Ising chain, with J₁, J₃, K and h

An infinite chain has spins σ = ±1. The energy is the sum over i of w = J₁σᵢ₋₁σᵢ + J₃σᵢ₋₃σᵢ + Kσᵢ₋₃σᵢ₋₁σᵢ − hσᵢ. Bound the least energy per site, E₀, over all sequences, for (J₁, J₃, K, h) = (−2, 3, 1, 1), (4, −2, 1, 7) and (−3, 3, 2, 2).

A sequence is a walk v → v′ on 8 states, the last three symbols, and w(x) is the cost of appending x. For any function u, u(v′) − u(v) telescopes, so E₀ ≥ min [w + u(v′) − u(v)] over all steps. Any cycle's mean cost is an upper bound, and the best u reaches the minimum mean cycle.

For (−2, 3, 1, 1), no step is cheaper than appending + to −++, so E₀ ≥ −2 − 3 − 1 − 1 = −7. Howard's policy iteration chooses one step p from each state, at first the cheapest. It keeps the best cycle, reroutes the states that miss it, and solves u(v) = w − (cycle mean) + u(v′) along p. The next round takes the steps of least w + u(v′). The table gives each round's p, after rerouting, and its u.

v | w(+) | w(−) | p₁ | u₁ | p₂ | u₂
+++ | 1 | −1 | − | 0 | − | 0
++− | 3 | −3 | − | −8/3 | − | −8/3
+−+ | 1 | −1 | + | 4/3 | + | 4/3
+−− | 3 | −3 | − | −10/3 | − | −10/3
−++ | −7 | 7 | + | −10/3 | + | −10/3
−+− | −1 | 1 | + | 4 | − | 4/3
−−+ | −7 | 7 | + | −20/3 | + | −20/3
−−− | −1 | 1 | + | −4 | + | −4

Gaps are relative to the full range of the energy per site, from the minimum to the maximum mean cycle, 22/3.
Round 1: repeating (−−−+++) gives E₀ ≤ −11/3. The worst step, −+− → +−−, gives E₀ ≥ 1 − 10/3 − 4 = −19/3, a gap of 36%.
Round 2: repeating (−−−+++) gives E₀ ≤ −11/3. Take u = u₂. Then no excess Δ = w + u(v′) − u(v) + 11/3 is negative:

v | u | Δ(+) | Δ(−)
+++ | 0 | 14/3 | 0
++− | −8/3 | 32/3 | 0
+−+ | 4/3 | 0 | 8/3
+−− | −10/3 | 10/3 | 0
−++ | −10/3 | 0 | 34/3
−+− | 4/3 | 8/3 | 0
−−+ | −20/3 | 0 | 56/3
−−− | −4 | 0 | 14/3

Δ vanishes along −−− → −−+ → −++ → +++ → ++− → +−− → −−−, which repeats (+++−−−), so E₀ = (J₁ − 3J₃)/3 = −11/3. No other cycle ties. A cheapest fault, …(+++−−−) +++−−+++−−− (+++−−−)…, pays 10/3 on +−− → −−+. Now vary K alone. As E₀ is concave, certificates at the crossings and limits (not shown) prove the whole table.

a ground state | E₀ | range
(+) | K | K ≤ −5
(++−−−) | (3K − 10)/5 | −5 ≤ K ≤ −25/9
(+++−−−) | −11/3 | −25/9 ≤ K ≤ 19/9
(+++−−) | (−12 − 3K)/5 | 19/9 ≤ K ≤ 37/7
(+++−+−−) | (−2 − 7K)/7 | K ≥ 37/7

For (4, −2, 1, 7), no step is cheaper than appending + to ++−, so E₀ ≥ −4 − 2 − 1 − 7 = −14.

v | w(+) | w(−) | p₁ | u₁ | p₂ | u₂
+++ | −4 | 4 | + | 0 | − | 28/3
++− | −14 | 14 | + | −8 | + | 0
+−+ | −4 | 4 | + | 2 | + | 26/3
+−− | −14 | 14 | + | −6 | + | 2
−++ | −2 | 2 | + | 2 | − | 22/3
−+− | −8 | 8 | + | −2 | + | 6
−−+ | −2 | 2 | + | 4 | + | 32/3
−−− | −8 | 8 | + | 0 | + | 8

Gaps are relative to the full range, 40/3.
Round 1: repeating (+) gives E₀ ≤ −4. The worst step, −++ → ++−, gives E₀ ≥ 2 − 8 − 2 = −8, a gap of 30%.
Round 2: repeating (++−) gives E₀ ≤ −16/3. Take u = u₂. Then no excess Δ = w + u(v′) − u(v) + 16/3 is negative:

v | u | Δ(+) | Δ(−)
+++ | 28/3 | 4/3 | 0
++− | 0 | 0 | 64/3
+−+ | 26/3 | 0 | 20/3
+−− | 2 | 0 | 76/3
−++ | 22/3 | 16/3 | 0
−+− | 6 | 0 | 28/3
−−+ | 32/3 | 0 | 8/3
−−− | 8 | 0 | 40/3

Δ vanishes along ++− → +−+ → −++ → ++−, which repeats (++−), so E₀ = (3J₃ + K − J₁ − h)/3 = −16/3. No other cycle ties. A cheapest fault, …(++−) +++− (++−)…, pays 16/3 on −++ → +++. Now vary h ≥ 0 alone.

a ground state | E₀ | range
(+−−) | (h − 11)/3 | 0 ≤ h ≤ 1
(++−) | (−9 − h)/3 | 1 ≤ h ≤ 9
(+) | 3 − h | h ≥ 9

For (−3, 3, 2, 2), no step is cheaper than appending + to −++, so E₀ ≥ −3 − 3 − 2 − 2 = −10.

v | w(+) | w(−) | p₁ | u₁ | p₂ | u₂ | p₃ | u₃ | p₄ | u₄
+++ | 0 | 0 | + | 0 | − | 4/5 | − | 0 | − | 0
++− | 2 | −2 | − | −24 | − | 0 | − | −4 | − | −4
+−+ | 0 | 0 | + | −10 | + | 58/5 | − | 2 | + | −2
+−− | 2 | −2 | − | −22 | − | 6/5 | − | −6 | − | −6
−++ | −10 | 10 | + | −10 | − | 54/5 | + | −6 | + | −6
−+− | 0 | 0 | + | −10 | − | 2 | − | −2 | − | −2
−−+ | −10 | 10 | + | −20 | + | 8/5 | + | −12 | + | −12
−−− | 0 | 0 | + | −20 | + | 12/5 | + | −8 | + | −8

Gaps are relative to the full range, 8.
Round 1: repeating (+) gives E₀ ≤ 0. The worst step, +++ → ++−, gives E₀ ≥ −24, a gap of 300%.
Round 2: repeating (−−++−) gives E₀ ≤ −4/5. The worst step, −++ → +++, gives E₀ ≥ −10 + 4/5 − 54/5 = −20, a gap of 240%.
Round 3: repeating (−−−+++) gives E₀ ≤ −4. The worst step, +−+ → −++, gives E₀ ≥ −6 − 2 = −8, a gap of 50%.
Round 4: repeating (−−−+++) gives E₀ ≤ −4. Take u = u₄. Then no excess Δ = w + u(v′) − u(v) + 4 is negative:

v | u | Δ(+) | Δ(−)
+++ | 0 | 4 | 0
++− | −4 | 8 | 0
+−+ | −2 | 0 | 4
+−− | −6 | 0 | 0
−++ | −6 | 0 | 16
−+− | −2 | 4 | 0
−−+ | −12 | 0 | 24
−−− | −8 | 0 | 4

Δ vanishes along +−− → −−+ → −++ → +++ → ++− → +−−, which repeats (+++−−), so E₀ = (J₁ − 3J₃ − 3K − h)/5 = −4. Other cycles, such as (+++−−−), have no excess either. In all, 7 steps on 6 states lie on such cycles. The largest eigenvalue of their adjacency matrix is the root 1.1347 of x⁶ − x − 1, whose logarithm, 0.126, is the residual entropy per site. Now vary h ≥ 0 alone.

a ground state | E₀ | range
(+++−−−) | −4 | 0 ≤ h ≤ 2
(+++−−) | (−18 − h)/5 | 2 ≤ h ≤ 7
(+) | 2 − h | h ≥ 7